An entropy bound for a polygonal well

(a) A particle in the plane has H = −∇² + N (ħ²/2m = 1), where N = max[−2x − 3y, x, x + y, y − 2x]. Enclose its lowest energy E₀.
(b) As in (a), with N = max[−2x − 3y, 2x, x + y, y − 2x].
(c) As in (a), with N = max[−2x − 3y, 3x, x + y, y − 2x].

Bounds are rounded outwards (lower ones down, upper ones up). Percentage gaps come from the rounded numbers as printed.

(a) Cut the polygon N ≤ 1 into triangles from the origin. The polygon's sides are
  −2x − 3y = 1 from (−1/2, 0) to (1, −1): area 1/4, |∇N|² = 13
  x = 1 from (1, −1) to (1, 0): area 1/2, |∇N|² = 1
  x + y = 1 from (1, 0) to (0, 1): area 1/2, |∇N|² = 2
  y − 2x = 1 from (0, 1) to (−1/2, 0): area 1/4, |∇N|² = 5
So its area is A = 1/4 + 1/2 + 1/2 + 1/4 = 3/2, and |∇N|² has the mean μ = (13/4 + 1/2 + 1 + 5/4)/(3/2) = 4.

The logarithmic Sobolev inequality and Gibbs's principle give βE₀ ≥ 2 + ln(πβ/Z) for every β > 0, where Z = ∫exp(−βN) = 2A/β². The best β makes the right side 3. The logarithmic Sobolev bound is E₀ ≥ 3(π/(2eA))^(1/3) = 3(π/(3e))^(1/3) > 2.18.

The state exp(−aN²/2) has the energy μa + √(π/(4a)). The best width of the trial state gives E₀ ≤ 3(πμ/16)^(1/3) = 3(π/4)^(1/3) < 2.77.

So 2.18 ≤ E₀ ≤ 2.77, a gap of 21% of the upper bound. A grid gives about 2.35 (uncertified).

(b) The polygon's sides are
  −2x − 3y = 1 from (−1/2, 0) to (1/2, −2/3): area 1/6, |∇N|² = 13
  2x = 1 from (1/2, −2/3) to (1/2, 1/2): area 7/24, |∇N|² = 4
  x + y = 1 from (1/2, 1/2) to (0, 1): area 1/4, |∇N|² = 2
  y − 2x = 1 from (0, 1) to (−1/2, 0): area 1/4, |∇N|² = 5
So its area is A = 1/6 + 7/24 + 1/4 + 1/4 = 23/24, and |∇N|² has the mean μ = (13/6 + 7/6 + 1/2 + 5/4)/(23/24) = 122/23.

The logarithmic Sobolev bound is E₀ ≥ 3(π/(2eA))^(1/3) = 3(12π/(23e))^(1/3) > 2.53.

The best width of the trial state gives E₀ ≤ 3(πμ/16)^(1/3) = 3(61π/184)^(1/3) < 3.05.

So 2.53 ≤ E₀ ≤ 3.05, a gap of 17% of the upper bound. A grid gives about 2.67 (uncertified).

(c) The polygon's sides are
  −2x − 3y = 1 from (−1/2, 0) to (1/3, −5/9): area 5/36, |∇N|² = 13
  3x = 1 from (1/3, −5/9) to (1/3, 2/3): area 11/54, |∇N|² = 9
  x + y = 1 from (1/3, 2/3) to (0, 1): area 1/6, |∇N|² = 2
  y − 2x = 1 from (0, 1) to (−1/2, 0): area 1/4, |∇N|² = 5
So its area is A = 5/36 + 11/54 + 1/6 + 1/4 = 41/54, and |∇N|² has the mean μ = (65/36 + 11/6 + 1/3 + 5/4)/(41/54) = 282/41.

The logarithmic Sobolev bound is E₀ ≥ 3(π/(2eA))^(1/3) = 3(27π/(41e))^(1/3) > 2.73.

The best width of the trial state gives E₀ ≤ 3(πμ/16)^(1/3) = 3(141π/328)^(1/3) < 3.32.

So 2.73 ≤ E₀ ≤ 3.32, a gap of 18% of the upper bound. A grid gives about 2.92 (uncertified).